Moment hierarchy for a compass–Heisenberg-type model on a four-coordinated tetragonal net, K = (−1, −1), J = 1

Spins 1/2 with Pauli matrices σ = (X, Y, Z) sit on an infinite four-coordinated tetragonal net. Its 3D cell has eight sites (A1 to A8), and A7(0,0,−1) is A7 shifted by (0,0,−1) cells. Each cell's 16 bonds form two symmetry classes:
class 1, K₁ = −1: x-bonds A1–A3, A1–A7(0,0,−1), A2–A5(0,0,−1), A2–A6(1,1,0), A3–A4(0,−1,0), A4–A7(1,1,0), A5–A8, A6–A8(0,−1,0) (making chains)
class 2, K₂ = −1: y-bonds A1–A8, A2–A4, A3–A5, A6–A7; z-bonds A1–A2, A3–A6, A4–A8, A5–A7 (making squares)
H = Σ K σᵞᵢσᵞⱼ + J Σ σᵢ·σⱼ counts each bond once, with J = 1. Here γ is the bond's own axis. Bound the ground-state energy per site, e.

Bounds and proved ranges are rounded outwards (lower ends down, upper ends up), and a tiny safety margin can shift even round values. Gaps and percentages come from the printed numbers.

Let k₁, k₂ be the means of ⟨σᵞσᵞ⟩ over each class and c₁, c₂ those of ⟨σ·σ⟩ over each class. Then e = −k₁ − k₂ + c₁ + c₂. A symmetry that permutes the bonds' axes permutes X, Y and Z with them, by a rotation that includes time reversal if the permutation is odd. One bond is diagonal in Bell states, with levels −2, 2, 0, 0. Term by term, e ≥ −2 × 2 = −4.0000.

Any state bounds e from above. These repeat a unit along the given cell vectors, perhaps with commuting or disjoint gates on top, so that interval arithmetic can evaluate them on the infinite lattice.
optimized unit | repeated by | e ≤
eight unentangled spins | (1,0,0) (0,1,0) (0,0,1) | −1.5 + 10⁻⁶
eight spins with 16 commuting gates exp(−iθSᶻSᶻ), one a bond, in local axes | (1,0,0) (0,1,0) (0,0,1) | −1.8150
one 16-site cluster | (1,1,0) (1,0,1) (0,1,1) | −1.7832
one 16-site cluster joined by three 4-site gates | (1,1,0) (1,0,1) (0,1,1) | −1.8542

The matrix ⟨P†Q⟩ over any list of operators is positive semidefinite in every state. A ground state averaged over symmetries keeps its energy, so entries can be equated under translations and 16 point operations, and many vanish or coincide by spin symmetries and time reversal. Optimizing over the remaining entries, or moments, is a semidefinite program, whose dual certificate is verified in interval arithmetic. The list is centred on A1, with 1 included, and reach is the sum of an operator's sites' distances from the centre, in bonds. For example, with A1, A3, A8, A2 as sites 0 to 3, the matrix's real part includes
P \ Q | X₀ | X₁ | X₂ | iZ₀Y₂ | iZ₀Y₃
X₀ | 1 | k₁ | ⟨X₀X₂⟩ | k₂ | ⟨Y₀Y₃⟩
X₁ | k₁ | 1 | ⟨X₁X₂⟩ | 0 | 0
X₂ | ⟨X₀X₂⟩ | ⟨X₁X₂⟩ | 1 | −⟨Y₀Y₃⟩ | 0
iZ₀Y₂ | k₂ | 0 | −⟨Y₀Y₃⟩ | 1 | ⟨Y₂Y₃⟩
iZ₀Y₃ | ⟨Y₀Y₃⟩ | 0 | 0 | ⟨Y₂Y₃⟩ | 1

rung | operators added (how many) | moments | e ≥ | relative gap to −1.8542 | uncertified k₁, k₂, c₁, c₂ | seconds
1 | X, Y, Z to reach 1 (15); H's own bond strings to reach 1 (12) | 16 | −2.2447 | 21% | −0.29, −0.36, −1.46, −1.43 | <0.1
2 | X, Y, Z to reach 2 (42); H's own bond strings to reach 3 (48) | 312 | −2.2447 | 21% | −0.29, −0.36, −1.46, −1.43 | <0.1
3 | other Pauli strings on bonds to reach 1 (24) | 312 | −2.0654 | 11% | −0.31, −0.52, −1.42, −1.47 | 0.1
4 | products of spins two steps apart to reach 2 (135) | 1115 | −2.0235 | 9.1% | −0.28, −0.48, −1.35, −1.44 | 0.8
5 | three-spin products to reach 2 (162) | 1115 | −2.0091 | 8.4% | −0.29, −0.48, −1.36, −1.42 | 1
6 | X, Y, Z to reach 3 (96); other Pauli strings on bonds to reach 3 (96); three-spin products to reach 3 (486) | 3736 | −1.9485 | 5.1% | −0.25, −0.49, −1.29, −1.40 | 14
Three-spin products live on connected triples.

Starting from rung 5's −2.0091, each group of operators is either dropped or extended by one shell, and the extensions' gains were used to choose rung 6:
operators | e ≥ if dropped | next reach (how many) | moments | e ≥ if extended
X, Y, Z | −2.0091 | 3 (96) | 2043 | −1.9770
H's own bond strings | −2.0163 | 5 (120) | 2720 | −1.9932
other Pauli strings on bonds | −2.0091 | 3 (96) | 1842 | −1.9804
products of spins two steps apart | −2.0513 | not run | – | –
three-spin products | −2.0235 | 3 (486) | 1842 | −1.9655
Dropping products of spins two steps apart costs most, 0.0422 or 27% of that rung's gap. Of the extensions that were run, that of three-spin products gains most, 0.0436 or 28% of that rung's gap. Adding other Pauli strings on bonds gained 0.1793 at first, but none of that is lost by dropping them now.

Rung 6 raises the −4.0000 found by hand to −1.9485, with a separate certificate that isn't printed. So −1.9485 ≤ e ≤ −1.8542, which is 0.3542 to 0.4485 below the unentangled state's −1.5. Diagonalizing 16 sites with periods (1,1,0) (1,0,1) (0,1,1) gives an uncertified −1.9457. Minimizing and maximizing a mean under rung 5 and e ≤ −1.8542 bounds it too.
symmetry-averaged mean | rung 6, uncertified | best trial state | proved range
k₁ | −0.253 | −0.211 | −0.668 to 0.099
k₂ | −0.493 | −0.530 | −0.667 to 0.199
c₁ | −1.293 | −1.213 | not run
c₂ | −1.401 | −1.383 | −1.849 to −0.424

At other values of J, rung 5 and a state with commuting gates, its repeating unit and angles chosen afresh for each row, give these bounds, beside the rung's uncertified means:
J | e ≥ | e ≤ | relative gap | k₁ | k₂ | c₁ | c₂
0.25 | −1.0404 | −1.0353 | 0.49% | 0.94 | 0.17 | 0.92 | −0.63
0.5 | −1.0001 | −0.9999 | 0.020% | 0.33 | 0.33 | −0.33 | −0.33
0.75 | −1.3664 | −1.3020 | 4.9% | −0.24 | 0.11 | −1.39 | −0.60
1.25 | −2.7113 | −2.4502 | 11% | −0.32 | −0.51 | −1.37 | −1.45
1.5 | −3.4212 | −3.0872 | 11% | −0.34 | −0.52 | −1.39 | −1.46
2 | −4.8502 | −4.3635 | 11% | −0.37 | −0.51 | −1.40 | −1.46